What an optimal P, Q and G certificate looks like

Example 1: methoxyamine with its C–O–N–H7 dihedral at 150°, in 6-31+G

Methoxyamine (CH₅NO, SMILES CON), turned about its O–N bond so that the dihedral C–O–N–H7 is 150° (from 123°). Its nuclei are fixed at these points, in Å:
C −0.183 0.204 1.135
O 0.057 −0.593 −0.003
N 0.258 0.232 −1.156
H4 −0.322 −0.5 1.952
H5 0.669 0.858 1.344
H6 −1.082 0.813 1.006
H7 −0.073 −0.311 −1.952
H8 −0.362 1.032 −1.041
We keep 20 electrons in 46 localized RHF/6-31+G orbitals, and freeze 6 core electrons. Filled in Hartree–Fock: 1 = σ(C–O), 2 = σ(C–H4), 3 = σ(C–H5), 4 = σ(C–H6), 5 = sp(O), 6 = p(O), 7 = σ(O–N), 8 = sp(N), 9 = σ(N–H7), 10 = σ(N–H8). Empty: 11 = σ*(C–O), 12 = σ*(C–H4), 13 = σ*(C–H5), 14 = σ*(C–H6), 15 = σ*(O–N), 16 = σ*(N–H7), 17 = σ*(N–H8). Outer (empty, and beyond the valence shells): 18–25 = s, s′, px, py, pz, px′, py′, pz′ on C; 26–33 = s, s′, px, py, pz, px′, py′, pz′ on O; 34–41 = s, s′, px, py, pz, px′, py′, pz′ on N; 42 = s on H4; 43 = s on H5; 44 = s on H6; 45 = s on H7; 46 = s on H8.

H is the Hamiltonian in these orbitals, defined by its integrals rounded to doubles, and E₀ is its lowest singlet energy, in this finite basis and not the continuum. Energies are in millihartree, measured from the Hartree–Fock energy, rounded to −169.92718 hartree. Hartree–Fock means the solution that our iterations reach, which need not be the lowest. Bounds are proved, rounding errors included, and other numbers are only computed. The bounds are rounded outwards, and the windows between them come from the printed numbers. A solve can stop short of its optimum, usually by under 0.1 millihartree, so two solves of the same program can differ slightly.

A lower bound L comes from a semidefinite program that writes H − L as a sum of squares, plus terms that vanish at this electron number and spin. The P, Q and G conditions supply the squares O†O in which O is a sum of terms a_p a_q (P), of terms a†_p a†_q (Q), or of terms a†_p a_q and a constant (G).

An upper bound comes from a trial state, for which we try two or more choices of orbitals and starting point, suggested by a rough solve of a larger program that also has squares of cubic operators, and keep the most promising. Apart from the bound, we compute the state's second-order perturbation correction, from a random sample of its terms if there are too many to sum.

A selected-CI trial state of about 1.5 million determinants in localized orbitals gives E₀ ≤ −360.3, and second-order perturbation theory would lower its energy by 11.2. P, Q and G give E₀ ≥ −478.6, so the window between the bounds is 118.3 wide.

Each condition splits into blocks by the spin of O. Singlet P has the terms b(p,q) = (a_p↑ a_q↓ + a_q↑ a_p↓)/√2 and b(p,p) = a_p↑ a_p↓, and singlet Q has their adjoints. Singlet G has e(p,q) = (a†_p↑ a_q↑ + a†_p↓ a_q↓)/√2. For a triplet block we show one spin component, which carries the weight of all three. Every term of G has its Hartree–Fock mean subtracted. A block's weight is the sum of its squared coefficients, its rank counts its orthogonal squares that weigh over 1 millihartree, and its slack is the mean of its squares in the trial state. The slacks add up to the window, apart from rounding. A spin multiplet of squares counts once in the rank, and in full in the weight.
block | rank | weight | slack
singlet P | 649 | 39000 | 10.13
triplet P | 539 | 78000 | 10.35
singlet Q | 28 | 2700 | 8.02
triplet Q | 4 | 900 | 2.34
singlet G | 375 | 52000 | 67.45
triplet G | 228 | 26000 | 19.95

Let Z be a block's Gram matrix, so that its squares sum to Σ Z_AB A†B over its terms A and B. A term's weight is Z_AA. Completing the square on A splits off Z_AA O†O, with O = Σ_B (Z_AB/Z_AA) B. The bound is tight only if O nearly annihilates the ground state. If Hartree–Fock dominates that state, O is built mostly of terms that annihilate Hartree–Fock, and uses the other terms X to cancel what correlation leaves. If X is nearly orthogonal to the rest of those, its best coefficient is about −Σ_B c_B ⟨X†B⟩/⟨X†X⟩, where the c_B are the coefficients of the terms that annihilate Hartree–Fock. Below, means are in the trial state, in thousandths.

Singlet P. Here are some of its heaviest terms.
term | orbitals | weight
b(45,45) | outer s(H7) | 350
b(42,42) | outer s(H4) | 340
b(46,46) | outer s(H8) | 340
b(43,43) | outer s(H5) | 330
b(44,44) | outer s(H6) | 330
b(45,16) | outer s(H7) and σ*(N–H7) | 260
b(46,17) | outer s(H8) and σ*(N–H8) | 250
b(42,12) | outer s(H4) and σ*(C–H4) | 250

Complete the square on b(45,45). The largest term of O that doesn't annihilate Hartree–Fock is X = b(9,9), for σ(N–H7), with ⟨X†X⟩ = 981. The largest that do are these.
term B | orbitals | coefficient | ⟨B†B⟩ | ⟨X†B⟩
b(45,45) | outer s(H7) | 1.00 | 0.43 | −19
b(45,9) | outer s(H7) and σ(N–H7) | −0.36 | 0.48 | 3
b(45,16) | outer s(H7) and σ*(N–H7) | 0.35 | 0.12 | −9
b(16,16) | σ*(N–H7) | 0.34 | 7.5 | −80
b(16,9) | σ*(N–H7) and σ(N–H7) | −0.21 | 6.9 | −4
b(45,33) | outer s(H7) and outer pz′(O) | −0.11 | 0.0079 | 2
b(35,9) | outer s′(N) and σ(N–H7) | 0.08 | 0.55 | 2
b(34,16) | outer s(N) and σ*(N–H7) | 0.07 | 0.28 | 0
These suggest −(−1.00·19 − 0.36·3 − 0.35·9 − 0.34·80 + 0.21·4 − 0.11·2 + 0.08·2)/981 = 0.051 for the coefficient of X, and the certificate has 0.070.
With only the terms that annihilate Hartree–Fock, ⟨O†O⟩ would be 3.1. With all its terms it is 0.43.

Complete the square on b(46,17). The largest term of O that doesn't annihilate Hartree–Fock is X = b(10,10), for σ(N–H8), with ⟨X†X⟩ = 980. The largest that do are these.
term B | orbitals | coefficient | ⟨B†B⟩ | ⟨X†B⟩
b(46,17) | outer s(H8) and σ*(N–H8) | 1.00 | 0.10 | −9
b(46,46) | outer s(H8) | 0.49 | 0.45 | −20
b(46,10) | outer s(H8) and σ(N–H8) | −0.42 | 0.57 | 3
b(17,17) | σ*(N–H8) | 0.40 | 7.7 | −80
b(46,35) | outer s(H8) and outer s′(N) | −0.19 | 0.0029 | −1
b(46,34) | outer s(H8) and outer s(N) | 0.19 | 0.021 | −3
These suggest −(−1.00·9 − 0.49·20 − 0.42·3 − 0.40·80 + 0.19·1 − 0.19·3)/980 = 0.054 for the coefficient of X, and the certificate has 0.072.
With only the terms that annihilate Hartree–Fock, ⟨O†O⟩ would be 3.6. With all its terms it is 0.40.

Triplet P. Here are some of its heaviest terms.
term | orbitals | weight
a43↑ a3↑ | outer s(H5) and σ(C–H5) | 1200
a42↑ a2↑ | outer s(H4) and σ(C–H4) | 1200
a45↑ a9↑ | outer s(H7) and σ(N–H7) | 1200
a46↑ a10↑ | outer s(H8) and σ(N–H8) | 1100
a31↑ a6↑ | outer px′(O) and p(O) | 890
a27↑ a5↑ | outer s′(O) and sp(O) | 630
a36↑ a8↑ | outer px(N) and sp(N) | 600
a27↑ a6↑ | outer s′(O) and p(O) | 580

Complete the square on a43↑ a3↑. Its largest terms are these.
term B | orbitals | coefficient | ⟨B†B⟩
a43↑ a3↑ | outer s(H5) and σ(C–H5) | 1.00 | 0.10
a13↑ a3↑ | σ*(C–H5) and σ(C–H5) | 0.43 | 2.0
a43↑ a6↑ | outer s(H5) and p(O) | −0.13 | 1.1
a43↑ a4↑ | outer s(H5) and σ(C–H6) | −0.09 | 1.1
a43↑ a1↑ | outer s(H5) and σ(C–O) | −0.08 | 1.1
With only the terms that annihilate Hartree–Fock, ⟨O†O⟩ would be 0.15. With all its terms it is 0.15.

Complete the square on a31↑ a6↑. Its largest terms are these.
term B | orbitals | coefficient | ⟨B†B⟩
a31↑ a6↑ | outer px′(O) and p(O) | 1.00 | 0.31
a27↑ a5↑ | outer s′(O) and sp(O) | 0.41 | 0.36
a28↑ a6↑ | outer px(O) and p(O) | −0.40 | 0.69
a27↑ a1↑ | outer s′(O) and σ(C–O) | 0.34 | 0.40
a26↑ a5↑ | outer s(O) and sp(O) | −0.32 | 0.89
a26↑ a1↑ | outer s(O) and σ(C–O) | −0.25 | 2.7
a27↑ a7↑ | outer s′(O) and σ(O–N) | 0.22 | 0.45
a33↑ a7↑ | outer pz′(O) and σ(O–N) | −0.22 | 0.49
With only the terms that annihilate Hartree–Fock, ⟨O†O⟩ would be 0.30. With all its terms it is 0.29.

Singlet Q. Here are some of its heaviest terms.
term | orbitals | weight
b(5,5)† | sp(O) | 320
b(2,2)† | σ(C–H4) | 220
b(4,4)† | σ(C–H6) | 210
b(9,9)† | σ(N–H7) | 210
b(3,3)† | σ(C–H5) | 210
b(10,10)† | σ(N–H8) | 200
b(8,8)† | sp(N) | 190
b(6,5)† | p(O) and sp(O) | 150

Complete the square on b(5,5)†. The largest term of O that doesn't annihilate Hartree–Fock is X = b(15,15)†, for σ*(O–N), with ⟨X†X⟩ = 965. The largest that do are these.
term B | orbitals | coefficient | ⟨B†B⟩ | ⟨X†B⟩
b(5,5)† | sp(O) | 1.00 | 3.8 | −22
b(6,6)† | p(O) | 0.30 | 3.9 | −17
b(1,1)† | σ(C–O) | 0.21 | 7.0 | −8
b(7,7)† | σ(O–N) | 0.20 | 12.5 | −104
b(5,1)† | sp(O) and σ(C–O) | 0.16 | 2.1 | −4
b(15,7)† | σ*(O–N) and σ(O–N) | 0.14 | 16.9 | 5
These suggest −(−1.00·22 − 0.30·17 − 0.21·8 − 0.20·104 − 0.16·4 + 0.14·5)/965 = 0.051 for the coefficient of X, and the certificate has 0.077.
With only the terms that annihilate Hartree–Fock, ⟨O†O⟩ would be 8.0. With all its terms it is 3.7.

Triplet Q. Here are some of its heaviest terms.
term | orbitals | weight
a†15↑ a†7↑ | σ*(O–N) and σ(O–N) | 340
a†11↑ a†1↑ | σ*(C–O) and σ(C–O) | 250
a†17↑ a†10↑ | σ*(N–H8) and σ(N–H8) | 42
a†15↑ a†5↑ | σ*(O–N) and sp(O) | 42
a†16↑ a†9↑ | σ*(N–H7) and σ(N–H7) | 38
a†15↑ a†1↑ | σ*(O–N) and σ(C–O) | 28
a†11↑ a†5↑ | σ*(C–O) and sp(O) | 16
a†6↑ a†5↑ | p(O) and sp(O) | 12

Complete the square on a†15↑ a†7↑. The largest term of O that doesn't annihilate Hartree–Fock is X = a†33↑ a†15↑, for outer pz′(O) and σ*(O–N), with ⟨X†X⟩ = 974. The largest that do are these.
term B | orbitals | coefficient | ⟨B†B⟩ | ⟨X†B⟩
a†15↑ a†7↑ | σ*(O–N) and σ(O–N) | 1.00 | 4.9 | −7
a†11↑ a†1↑ | σ*(C–O) and σ(C–O) | −0.40 | 4.0 | 0
a†16↑ a†9↑ | σ*(N–H7) and σ(N–H7) | −0.26 | 3.6 | 0
a†17↑ a†10↑ | σ*(N–H8) and σ(N–H8) | −0.26 | 3.6 | 0
a†15↑ a†5↑ | σ*(O–N) and sp(O) | 0.24 | 8.3 | 0
a†15↑ a†1↑ | σ*(O–N) and σ(C–O) | 0.23 | 14.7 | 5
a†28↑ a†6↑ | outer px(O) and p(O) | −0.11 | 6.2 | 0
a†15↑ a†10↑ | σ*(O–N) and σ(N–H8) | 0.11 | 12.7 | 1
These suggest −(−1.00·7 + 0.23·5 + 0.11·1)/974 = 0.006 for the coefficient of X, and the certificate has 0.007.
With only the terms that annihilate Hartree–Fock, ⟨O†O⟩ would be 4.0. With all its terms it is 3.9.

Singlet G. Here are some of its heaviest terms.
term | orbitals | weight
e(1,11) | σ*(C–O) → σ(C–O) | 700
e(7,15) | σ*(O–N) → σ(O–N) | 690
e(9,45) | outer s(H7) → σ(N–H7) | 680
e(10,46) | outer s(H8) → σ(N–H8) | 660
e(3,43) | outer s(H5) → σ(C–H5) | 650
e(4,44) | outer s(H6) → σ(C–H6) | 640
e(10,17) | σ*(N–H8) → σ(N–H8) | 640
e(2,42) | outer s(H4) → σ(C–H4) | 630

Complete the square on e(1,11). The largest term of O that doesn't annihilate Hartree–Fock is X = e(11,1), for σ(C–O) → σ*(C–O), with ⟨X†X⟩ = 985. The largest that do are these.
term B | orbitals | coefficient | ⟨B†B⟩ | ⟨X†B⟩
e(1,11) | σ*(C–O) → σ(C–O) | 1.00 | 16.4 | −75
e(5,5) | sp(O) | −0.34 | 14.4 | 1
e(6,6) | p(O) | −0.33 | 15.8 | 1
e(3,3) | σ(C–H5) | 0.26 | 22.6 | 0
e(4,4) | σ(C–H6) | 0.25 | 22.6 | 0
e(2,2) | σ(C–H4) | 0.25 | 22.7 | 0
These suggest −(−1.00·75 − 0.34·1 − 0.33·1)/985 = 0.077 for the coefficient of X, and the certificate has 0.163.
With only the terms that annihilate Hartree–Fock, ⟨O†O⟩ would be 61.7. With all its terms it is 5.1.

Complete the square on e(9,45). The largest term of O that doesn't annihilate Hartree–Fock is X = e(16,9), for σ(N–H7) → σ*(N–H7), with ⟨X†X⟩ = 987. The largest that do are these.
term B | orbitals | coefficient | ⟨B†B⟩ | ⟨X†B⟩
e(9,45) | outer s(H7) → σ(N–H7) | 1.00 | 0.91 | −7
e(9,16) | σ*(N–H7) → σ(N–H7) | 0.25 | 12.7 | −80
e(9,9) | σ(N–H7) | −0.20 | 21.7 | 3
e(16,16) | σ*(N–H7) | −0.16 | 19.4 | −2
e(45,45) | outer s(H7) | −0.14 | 1.3 | 0
e(8,45) | outer s(H7) → sp(N) | −0.13 | 0.065 | −1
e(10,45) | outer s(H7) → σ(N–H8) | −0.10 | 0.073 | −3
These suggest −(−1.00·7 − 0.25·80 − 0.20·3 + 0.16·2 + 0.13·1 + 0.10·3)/987 = 0.027 for the coefficient of X, and the certificate has 0.035.
With only the terms that annihilate Hartree–Fock, ⟨O†O⟩ would be 2.1. With all its terms it is 0.60.

Triplet G. Here are some of its heaviest terms.
term | orbitals | weight
a†9↓ a45↑ | outer s(H7) → σ(N–H7) | 770
a†2↓ a42↑ | outer s(H4) → σ(C–H4) | 760
a†10↓ a46↑ | outer s(H8) → σ(N–H8) | 740
a†3↓ a43↑ | outer s(H5) → σ(C–H5) | 740
a†4↓ a44↑ | outer s(H6) → σ(C–H6) | 720
a†6↓ a31↑ | outer px′(O) → p(O) | 320
a†9↓ a16↑ | σ*(N–H7) → σ(N–H7) | 270
a†2↓ a12↑ | σ*(C–H4) → σ(C–H4) | 270

Complete the square on a†9↓ a45↑. The largest term of O that doesn't annihilate Hartree–Fock is X = a†16↓ a9↑, for σ(N–H7) → σ*(N–H7), with ⟨X†X⟩ = 982. The largest that do are these.
term B | orbitals | coefficient | ⟨B†B⟩ | ⟨X†B⟩
a†9↓ a45↑ | outer s(H7) → σ(N–H7) | 1.00 | 0.54 | 7
a†9↓ a16↑ | σ*(N–H7) → σ(N–H7) | 0.27 | 7.5 | 80
a†16↓ a45↑ | outer s(H7) → σ*(N–H7) | 0.15 | 0.77 | 2
a†45↓ a45↑ | outer s(H7) | −0.13 | 0.41 | 0
a†9↓ a35↑ | outer s′(N) → σ(N–H7) | −0.11 | 0.12 | 8
a†8↓ a45↑ | outer s(H7) → sp(N) | −0.10 | 0.058 | −2
a†9↓ a41↑ | outer pz′(N) → σ(N–H7) | 0.09 | 0.074 | −7
a†9↓ a40↑ | outer py′(N) → σ(N–H7) | 0.09 | 0.040 | −4
These suggest −(1.00·7 + 0.27·80 + 0.15·2 − 0.11·8 + 0.10·2 − 0.09·7 − 0.09·4)/982 = −0.028 for the coefficient of X, and the certificate has −0.034.
With only the terms that annihilate Hartree–Fock, ⟨O†O⟩ would be 1.5. With all its terms it is 0.19.

Complete the square on a†4↓ a44↑. The largest term of O that doesn't annihilate Hartree–Fock is X = a†14↓ a4↑, for σ(C–H6) → σ*(C–H6), with ⟨X†X⟩ = 983. The largest that do are these.
term B | orbitals | coefficient | ⟨B†B⟩ | ⟨X†B⟩
a†4↓ a44↑ | outer s(H6) → σ(C–H6) | 1.00 | 0.85 | 3
a†4↓ a14↑ | σ*(C–H6) → σ(C–H6) | 0.33 | 7.7 | 82
a†4↓ a19↑ | outer s′(C) → σ(C–H6) | −0.14 | 0.075 | 6
a†44↓ a44↑ | outer s(H6) | −0.13 | 0.52 | 0
a†4↓ a23↑ | outer px′(C) → σ(C–H6) | 0.13 | 0.033 | −4
a†14↓ a44↑ | outer s(H6) → σ*(C–H6) | 0.12 | 1.2 | 1
These suggest −(1.00·3 + 0.33·82 − 0.14·6 − 0.13·4 + 0.12·1)/983 = −0.029 for the coefficient of X, and the certificate has −0.036.
With only the terms that annihilate Hartree–Fock, ⟨O†O⟩ would be 1.9. With all its terms it is 0.17.

Example 2: methoxyamine with its O–N bond stretched to 1.60 Å, in 6-31G

The definitions and methods carry over from above, with every symbol now referring to this example.

Methoxyamine (CH₅NO, SMILES CON), with its O–N bond stretched from 1.43 to 1.60 Å. Its nuclei are fixed at these points, in Å:
C 0.169 −1.223 0
O −0.597 −0.04 0
N 0.359 1.242 0
H4 −0.556 −2.034 0
H5 0.799 −1.284 −0.892
H6 0.799 −1.284 0.892
H7 0.103 1.784 −0.824
H8 0.103 1.784 0.824
We keep 20 electrons in 34 localized RHF/6-31G orbitals, and freeze 6 core electrons. Filled in Hartree–Fock: 1 = σ(C–O), 2 = σ(C–H4), 3 = σ(C–H5), 4 = σ(C–H6), 5 = sp(O), 6 = pz(O), 7 = σ(O–N), 8 = sp(N), 9 = σ(N–H7), 10 = σ(N–H8). Empty: 11 = σ*(C–O), 12 = σ*(C–H4), 13 = σ*(C–H5), 14 = σ*(C–H6), 15 = σ*(O–N), 16 = σ*(N–H7), 17 = σ*(N–H8). Outer (empty, and beyond the valence shells): 18–21 = s, px, py, pz on C; 22–25 = s, px, py, pz on O; 26–29 = s, px, py, pz on N; 30 = s on H4; 31 = s on H5; 32 = s on H6; 33 = s on H7; 34 = s on H8.

Energies are in millihartree, measured from the Hartree–Fock energy, rounded to −169.91767 hartree.

A selected-CI trial state of about 2 million determinants in localized orbitals gives E₀ ≤ −367.2, and second-order perturbation theory would lower its energy by 5.2. P, Q and G give E₀ ≥ −475.1, so the window between the bounds is 107.9 wide.

block | rank | weight | slack
singlet P | 283 | 17000 | 9.11
triplet P | 208 | 35000 | 10.93
singlet Q | 30 | 2900 | 7.98
triplet Q | 5 | 770 | 2.16
singlet G | 242 | 42000 | 58.80
triplet G | 143 | 19000 | 18.82

Singlet P. Here are some of its heaviest terms.
term | orbitals | weight
b(30,30) | outer s(H4) | 290
b(34,34) | outer s(H8) | 280
b(32,32) | outer s(H6) | 270
b(34,17) | outer s(H8) and σ*(N–H8) | 240
b(32,14) | outer s(H6) and σ*(C–H6) | 240
b(30,12) | outer s(H4) and σ*(C–H4) | 230
b(23,22) | outer px(O) and outer s(O) | 170
b(25,22) | outer pz(O) and outer s(O) | 160

Complete the square on b(30,30). The largest term of O that doesn't annihilate Hartree–Fock is X = b(2,2), for σ(C–H4), with ⟨X†X⟩ = 981. The largest that do are these.
term B | orbitals | coefficient | ⟨B†B⟩ | ⟨X†B⟩
b(30,30) | outer s(H4) | 1.00 | 0.72 | −26
b(12,12) | σ*(C–H4) | 0.37 | 7.5 | −83
b(30,12) | outer s(H4) and σ*(C–H4) | 0.32 | 0.075 | −8
b(30,2) | outer s(H4) and σ(C–H4) | −0.29 | 0.58 | 3
b(12,2) | σ*(C–H4) and σ(C–H4) | −0.29 | 4.6 | −2
These suggest −(−1.00·26 − 0.37·83 − 0.32·8 − 0.29·3 + 0.29·2)/981 = 0.061 for the coefficient of X, and the certificate has 0.079.
With only the terms that annihilate Hartree–Fock, ⟨O†O⟩ would be 4.0. With all its terms it is 0.44.

Complete the square on b(34,17). The largest term of O that doesn't annihilate Hartree–Fock is X = b(10,10), for σ(N–H8), with ⟨X†X⟩ = 981. The largest that do are these.
term B | orbitals | coefficient | ⟨B†B⟩ | ⟨X†B⟩
b(34,17) | outer s(H8) and σ*(N–H8) | 1.00 | 0.22 | −14
b(17,17) | σ*(N–H8) | 0.48 | 7.7 | −80
b(34,34) | outer s(H8) | 0.42 | 0.52 | −21
b(34,10) | outer s(H8) and σ(N–H8) | −0.33 | 0.60 | 5
b(34,26) | outer s(H8) and outer s(N) | 0.32 | 0.025 | −3
b(34,29) | outer s(H8) and outer pz(N) | 0.27 | 0.071 | −7
These suggest −(−1.00·14 − 0.48·80 − 0.42·21 − 0.33·5 − 0.32·3 − 0.27·7)/981 = 0.067 for the coefficient of X, and the certificate has 0.084.
With only the terms that annihilate Hartree–Fock, ⟨O†O⟩ would be 5.0. With all its terms it is 0.52.

Triplet P. Here are some of its heaviest terms.
term | orbitals | weight
a32↑ a4↑ | outer s(H6) and σ(C–H6) | 1200
a30↑ a2↑ | outer s(H4) and σ(C–H4) | 1100
a25↑ a6↑ | outer pz(O) and pz(O) | 1100
a33↑ a9↑ | outer s(H7) and σ(N–H7) | 1000
a22↑ a6↑ | outer s(O) and pz(O) | 910
a26↑ a8↑ | outer s(N) and sp(N) | 830
a22↑ a5↑ | outer s(O) and sp(O) | 740
a27↑ a8↑ | outer px(N) and sp(N) | 690

Complete the square on a32↑ a4↑. Its largest terms are these.
term B | orbitals | coefficient | ⟨B†B⟩
a32↑ a4↑ | outer s(H6) and σ(C–H6) | 1.00 | 0.13
a14↑ a4↑ | σ*(C–H6) and σ(C–H6) | 0.47 | 1.9
a32↑ a6↑ | outer s(H6) and pz(O) | −0.13 | 1.3
a32↑ a3↑ | outer s(H6) and σ(C–H5) | −0.09 | 1.2
a32↑ a2↑ | outer s(H6) and σ(C–H4) | −0.08 | 1.2
With only the terms that annihilate Hartree–Fock, ⟨O†O⟩ would be 0.19. With all its terms it is 0.20.

Complete the square on a30↑ a2↑. Its largest terms are these.
term B | orbitals | coefficient | ⟨B†B⟩
a30↑ a2↑ | outer s(H4) and σ(C–H4) | 1.00 | 0.094
a12↑ a2↑ | σ*(C–H4) and σ(C–H4) | 0.49 | 1.5
a30↑ a3↑ | outer s(H4) and σ(C–H5) | −0.09 | 1.2
a30↑ a4↑ | outer s(H4) and σ(C–H6) | −0.09 | 1.2
a24↑ a2↑ | outer py(O) and σ(C–H4) | 0.08 | 2.1
a30↑ a7↑ | outer s(H4) and σ(O–N) | 0.08 | 1.2
With only the terms that annihilate Hartree–Fock, ⟨O†O⟩ would be 0.19. With all its terms it is 0.19.

Singlet Q. Here are some of its heaviest terms.
term | orbitals | weight
b(5,5)† | sp(O) | 350
b(2,2)† | σ(C–H4) | 230
b(4,4)† | σ(C–H6) | 220
b(8,8)† | sp(N) | 210
b(9,9)† | σ(N–H7) | 200
b(6,5)† | pz(O) and sp(O) | 150
b(6,6)† | pz(O) | 140
b(1,1)† | σ(C–O) | 130

Complete the square on b(5,5)†. The largest term of O that doesn't annihilate Hartree–Fock is X = b(15,15)†, for σ*(O–N), with ⟨X†X⟩ = 947. The largest that do are these.
term B | orbitals | coefficient | ⟨B†B⟩ | ⟨X†B⟩
b(5,5)† | sp(O) | 1.00 | 3.8 | −27
b(6,6)† | pz(O) | 0.30 | 3.8 | −18
b(1,1)† | σ(C–O) | 0.22 | 7.3 | −9
b(7,7)† | σ(O–N) | 0.19 | 24.6 | −147
b(5,1)† | sp(O) and σ(C–O) | 0.18 | 2.0 | −4
b(15,7)† | σ*(O–N) and σ(O–N) | 0.17 | 19.0 | 12
b(11,1)† | σ*(C–O) and σ(C–O) | −0.12 | 13.1 | 0
These suggest −(−1.00·27 − 0.30·18 − 0.22·9 − 0.19·147 − 0.18·4 + 0.17·12)/947 = 0.064 for the coefficient of X, and the certificate has 0.091.
With only the terms that annihilate Hartree–Fock, ⟨O†O⟩ would be 9.6. With all its terms it is 3.3.

Triplet Q. Here are some of its heaviest terms.
term | orbitals | weight
a†15↑ a†7↑ | σ*(O–N) and σ(O–N) | 250
a†11↑ a†1↑ | σ*(C–O) and σ(C–O) | 190
a†15↑ a†5↑ | σ*(O–N) and sp(O) | 56
a†16↑ a†9↑ | σ*(N–H7) and σ(N–H7) | 38
a†15↑ a†1↑ | σ*(O–N) and σ(C–O) | 28
a†11↑ a†5↑ | σ*(C–O) and sp(O) | 15
a†6↑ a†5↑ | pz(O) and sp(O) | 13
a†15↑ a†8↑ | σ*(O–N) and sp(N) | 11

Complete the square on a†15↑ a†7↑. The largest term of O that doesn't annihilate Hartree–Fock is X = a†23↑ a†15↑, for outer px(O) and σ*(O–N), with ⟨X†X⟩ = 955. The largest that do are these.
term B | orbitals | coefficient | ⟨B†B⟩ | ⟨X†B⟩
a†15↑ a†7↑ | σ*(O–N) and σ(O–N) | 1.00 | 5.8 | −9
a†11↑ a†1↑ | σ*(C–O) and σ(C–O) | −0.41 | 4.0 | 0
a†15↑ a†5↑ | σ*(O–N) and sp(O) | 0.32 | 7.4 | 2
a†16↑ a†9↑ | σ*(N–H7) and σ(N–H7) | −0.30 | 3.6 | 0
a†17↑ a†10↑ | σ*(N–H8) and σ(N–H8) | −0.30 | 3.6 | 0
a†15↑ a†1↑ | σ*(O–N) and σ(C–O) | 0.23 | 14.6 | −4
a†15↑ a†8↑ | σ*(O–N) and sp(N) | 0.15 | 9.6 | 3
a†22↑ a†5↑ | outer s(O) and sp(O) | −0.14 | 8.1 | 0
These suggest −(−1.00·9 + 0.32·2 − 0.23·4 + 0.15·3)/955 = 0.009 for the coefficient of X, and the certificate has 0.009.
With only the terms that annihilate Hartree–Fock, ⟨O†O⟩ would be 4.9. With all its terms it is 4.7.

Singlet G. Here are some of its heaviest terms.
term | orbitals | weight
e(6,25) | outer pz(O) → pz(O) | 750
e(1,11) | σ*(C–O) → σ(C–O) | 690
e(3,31) | outer s(H5) → σ(C–H5) | 650
e(9,33) | outer s(H7) → σ(N–H7) | 640
e(2,30) | outer s(H4) → σ(C–H4) | 630
e(9,16) | σ*(N–H7) → σ(N–H7) | 620
e(3,13) | σ*(C–H5) → σ(C–H5) | 580
e(5,22) | outer s(O) → sp(O) | 570

Complete the square on e(6,25). The largest term of O that doesn't annihilate Hartree–Fock is X = e(15,7), for σ(O–N) → σ*(O–N), with ⟨X†X⟩ = 960. The largest that do are these.
term B | orbitals | coefficient | ⟨B†B⟩ | ⟨X†B⟩
e(6,25) | outer pz(O) → pz(O) | 1.00 | 11.4 | 49
e(5,22) | outer s(O) → sp(O) | 0.52 | 4.0 | 27
e(1,11) | σ*(C–O) → σ(C–O) | 0.29 | 16.8 | 43
e(1,22) | outer s(O) → σ(C–O) | 0.26 | 0.34 | 4
e(5,23) | outer px(O) → sp(O) | −0.25 | 4.0 | −25
e(7,24) | outer py(O) → σ(O–N) | 0.25 | 1.9 | 6
These suggest −(1.00·49 + 0.52·27 + 0.29·43 + 0.26·4 + 0.25·25 + 0.25·6)/960 = −0.088 for the coefficient of X, and the certificate has −0.139.
With only the terms that annihilate Hartree–Fock, ⟨O†O⟩ would be 67.4. With all its terms it is 2.5.

Complete the square on e(3,31). The largest term of O that doesn't annihilate Hartree–Fock is X = e(13,3), for σ(C–H5) → σ*(C–H5), with ⟨X†X⟩ = 986. The largest that do are these.
term B | orbitals | coefficient | ⟨B†B⟩ | ⟨X†B⟩
e(3,31) | outer s(H5) → σ(C–H5) | 1.00 | 1.5 | −5
e(3,13) | σ*(C–H5) → σ(C–H5) | 0.35 | 11.3 | −83
e(3,3) | σ(C–H5) | −0.20 | 23.1 | 1
e(13,13) | σ*(C–H5) | −0.17 | 19.2 | −1
e(31,31) | outer s(H5) | −0.11 | 2.1 | 0
These suggest −(−1.00·5 − 0.35·83 − 0.20·1 + 0.17·1)/986 = 0.035 for the coefficient of X, and the certificate has 0.040.
With only the terms that annihilate Hartree–Fock, ⟨O†O⟩ would be 3.1. With all its terms it is 0.51.

Triplet G. Here are some of its heaviest terms.
term | orbitals | weight
a†3↓ a31↑ | outer s(H5) → σ(C–H5) | 580
a†2↓ a30↑ | outer s(H4) → σ(C–H4) | 570
a†9↓ a33↑ | outer s(H7) → σ(N–H7) | 570
a†6↓ a25↑ | outer pz(O) → pz(O) | 290
a†9↓ a16↑ | σ*(N–H7) → σ(N–H7) | 280
a†1↓ a11↑ | σ*(C–O) → σ(C–O) | 280
a†2↓ a12↑ | σ*(C–H4) → σ(C–H4) | 270
a†4↓ a14↑ | σ*(C–H6) → σ(C–H6) | 250

Complete the square on a†3↓ a31↑. The largest term of O that doesn't annihilate Hartree–Fock is X = a†13↓ a3↑, for σ(C–H5) → σ*(C–H5), with ⟨X†X⟩ = 982. The largest that do are these.
term B | orbitals | coefficient | ⟨B†B⟩ | ⟨X†B⟩
a†3↓ a31↑ | outer s(H5) → σ(C–H5) | 1.00 | 0.92 | 5
a†3↓ a13↑ | σ*(C–H5) → σ(C–H5) | 0.38 | 7.9 | 83
a†3↓ a18↑ | outer s(C) → σ(C–H5) | 0.17 | 0.15 | −1
a†13↓ a31↑ | outer s(H5) → σ*(C–H5) | 0.12 | 1.3 | 2
a†31↓ a31↑ | outer s(H5) | −0.10 | 0.55 | 0
a†6↓ a31↑ | outer s(H5) → pz(O) | 0.09 | 0.028 | 1
a†3↓ a25↑ | outer pz(O) → σ(C–H5) | 0.08 | 0.13 | 3
These suggest −(1.00·5 + 0.38·83 − 0.17·1 + 0.12·2 + 0.09·1 + 0.08·3)/982 = −0.038 for the coefficient of X, and the certificate has −0.044.
With only the terms that annihilate Hartree–Fock, ⟨O†O⟩ would be 2.6. With all its terms it is 0.19.

Complete the square on a†4↓ a14↑. The largest term of O that doesn't annihilate Hartree–Fock is X = a†14↓ a4↑, for σ(C–H6) → σ*(C–H6), with ⟨X†X⟩ = 982. The largest that do are these.
term B | orbitals | coefficient | ⟨B†B⟩ | ⟨X†B⟩
a†4↓ a14↑ | σ*(C–H6) → σ(C–H6) | 1.00 | 7.9 | 83
a†4↓ a32↑ | outer s(H6) → σ(C–H6) | 0.87 | 0.92 | 5
a†2↓ a12↑ | σ*(C–H4) → σ(C–H4) | 0.25 | 7.8 | 12
a†3↓ a13↑ | σ*(C–H5) → σ(C–H5) | 0.25 | 7.9 | 11
a†14↓ a32↑ | outer s(H6) → σ*(C–H6) | 0.21 | 1.3 | 2
a†4↓ a18↑ | outer s(C) → σ(C–H6) | 0.16 | 0.15 | −1
These suggest −(1.00·83 + 0.87·5 + 0.25·12 + 0.25·11 + 0.21·2 − 0.16·1)/982 = −0.095 for the coefficient of X, and the certificate has −0.124.
With only the terms that annihilate Hartree–Fock, ⟨O†O⟩ would be 15.2. With all its terms it is 1.6.